Pairing of 14 active neutrons in the sd and f7/2 orbits above ¹⁶O: quasi-spin bounds

Above a frozen core, the model keeps four levels (d5/2, s1/2, d3/2, f7/2) at ε = 0, 0.9, 5.1, 10 MeV, with room for 3, 1, 2, 4 time-reversed pairs. Of the 14 neutrons, two in f7/2 stay unpaired (seniority 2), and their fixed energy 20 is left out. With p_j pairs in level j, and S₊ = Σ S_j₊ creating a pair in any state,
H = 1.8 p₂ + 10.2 p₃ + 20 p₄ − G S₊S₋, G = 3 MeV.
Bound the lowest energy E in this sector.

Bounds are rounded outwards (lower ones down, upper ones up), and the terms that go into them to the safe side. Gaps come from the printed numbers, unless stated otherwise.

Blocking leaves Ω = 3, 1, 2, 2 places for 6 pairs. The levels are quasi-spins 3/2, 1/2, 1, 1, with S_j₊S_j₋ = p_j(Ω_j − p_j + 1). The Fermi sea p = (3, 1, 2, 0) gives E ≤ 22.2 − 3·(3·1 + 1·1 + 2·1) = 4.2. The total quasi-spin is ≤ 4, so its Casimir gives S₊S₋ ≤ 6·3 = 18 and E ≥ 22.2 − 3·18 = −31.8. The state φ that attains 18 fills each level to 3/4, and has energy (3/4)·62.2 − 54 ≤ −7.35.

Hole pairs as bosons. The full levels have Σ 2ε_jΩ_j = 62.2, and S₊S₋ = S₋S₊ + 4. Since Ω_j − p_j ≥ S_j₋S_j₊/Ω_j, Cauchy–Schwarz shows that each of the 2 missing pairs takes away at most z, for any z > 20 with G Σ Ω_j/(z − 2ε_j) ≤ 1. At z = 34.776 that sum is 3·(3/34.776 + 1/32.976 + 2/24.576 + 2/14.776) < 1, so E ≥ 62.2 − 12 − 2·34.776 ≥ −19.36.

Schur complement. The state φ draws 6 of 8 places without replacement, so its energy variance is (6·2/7)·[1011.32/8 − (62.2/8)²] ≤ 113.082. Orthogonal to φ the quasi-spin is ≤ 3, so S₊S₋ ≤ 5·2 and H ≥ 22.2 − 3·10 = −7.8. The lower root of (−7.35 − E)(−7.8 − E) = 113.082 gives E ≥ −18.22.

Two-level pieces. Write H as a sum of three pieces, each with one step of the spectrum and a share of G, so that E is at least the sum of their minima. With q pairs above level k, a piece is tridiagonal in q, for two quasi-spins that Perron–Frobenius makes maximal.
k | piece | quasi-spins | q | lowest ≥
1 | 1.8 q − 0.18 S₊S₋ | 3/2, 5/2 | 3 to 5 | 2.859
2 | 8.4 q − 1.17 S₊S₋ | 2, 2 | 2 to 4 | 1.184
3 | 9.8 q − 1.65 S₊S₋ | 3, 1 | 0 to 2 | −17.881
Piece 1 has diagonal (3.24, 5.04, 7.56) and off-diagonal −0.18·(√24, √20). Shifted by −2.859, its pivots are 0.381, 0.140, 0.074 > 0.
Piece 2 has diagonal (5.1, 11.16, 21.9) and off-diagonal −1.17·(√24, √24). Shifted by −1.184, its pivots are 3.92, 1.59, 0.0067 > 0.
Piece 3 has diagonal (−9.9, −10, −3.5) and off-diagonal −1.65·(√12, √20). Shifted by 17.881, its pivots are 7.98, 3.79, 0.0049 > 0.
Summing all three, E ≥ −13.84.

Barta. No off-diagonal element of H is positive, so E is at least the least local energy Hψ/ψ of any ψ > 0. With the amplitude Π x_j^p_j on each placement of the 6 pairs, Hψ/ψ = Σ 2ε_j p_j − G[6 + (Σ p_j/x_j)(Σ (Ω_j − p_j) x_j)]. For x = 1, 0.948, 0.707, 0.425, the five lowest of the 9 fillings p and the highest are
(3, 1, 0, 2): 41.8 − 3·(6 + 8.761·1.414) ≥ −13.37
(3, 1, 2, 0): 22.2 − 3·(6 + 6.884·0.85) ≥ −13.36
(1, 1, 2, 2): 62.2 − 3·(6 + 9.59·2) ≥ −13.34
(2, 0, 2, 2): 60.4 − 3·(6 + 9.535·1.948) ≥ −13.33
(3, 0, 1, 2): 50.2 − 3·(6 + 9.121·1.655) ≥ −13.09
(2, 1, 2, 1): 42.2 − 3·(6 + 8.237·1.425) ≥ −11.02
So E ≥ −13.37.

The projected BCS state (S₁₊ + 0.94 S₂₊ + 0.68 S₃₊ + 0.41 S₄₊)⁶|blocked⟩/6! has a squared norm of about 0.881, the t⁶ coefficient of (1 + t)³ (1 + 0.8836 t) (1 + 0.4624 t)² (1 + 0.1681 t)². It has ⟨p⟩ ≈ 2.65, 0.868, 1.52, 0.961 and, from unrounded values, Σ 2ε_j⟨p_j⟩ ≤ 36.3155 and ⟨S₊S₋⟩ ≥ 16.23333, so E ≤ 36.3155 − 3·16.23333 ≤ −12.384. Barta's least and greatest local energies Hψ/ψ for a converged ψ > 0 (9 components, 10 ms) give −12.403 ≤ E ≤ −12.402, with ⟨p⟩ ≈ 2.65, 0.868, 1.52, 0.964. That upper bound is a gain of 16.602 MeV on the sea, of which this projected state misses 0.11%.

The column G = 3 gives the gap from each lower bound above to −12.402, as a share of that gain. The other two use their own gains, and retuned, unrounded bounds.
method | G = 0.75 | G = 3 | G = 12 | time
Casimir | 1287% | 117% | 19% | <1 ms
bosons | 41% | 42% | 12% | 70 ms
Schur | 1111% | 35% | 0.28% | <1 ms
two-level pieces | 82% | 8.7% | 0.32% | 30 ms
Barta | 67% | 5.8% | 0.18% | 10 ms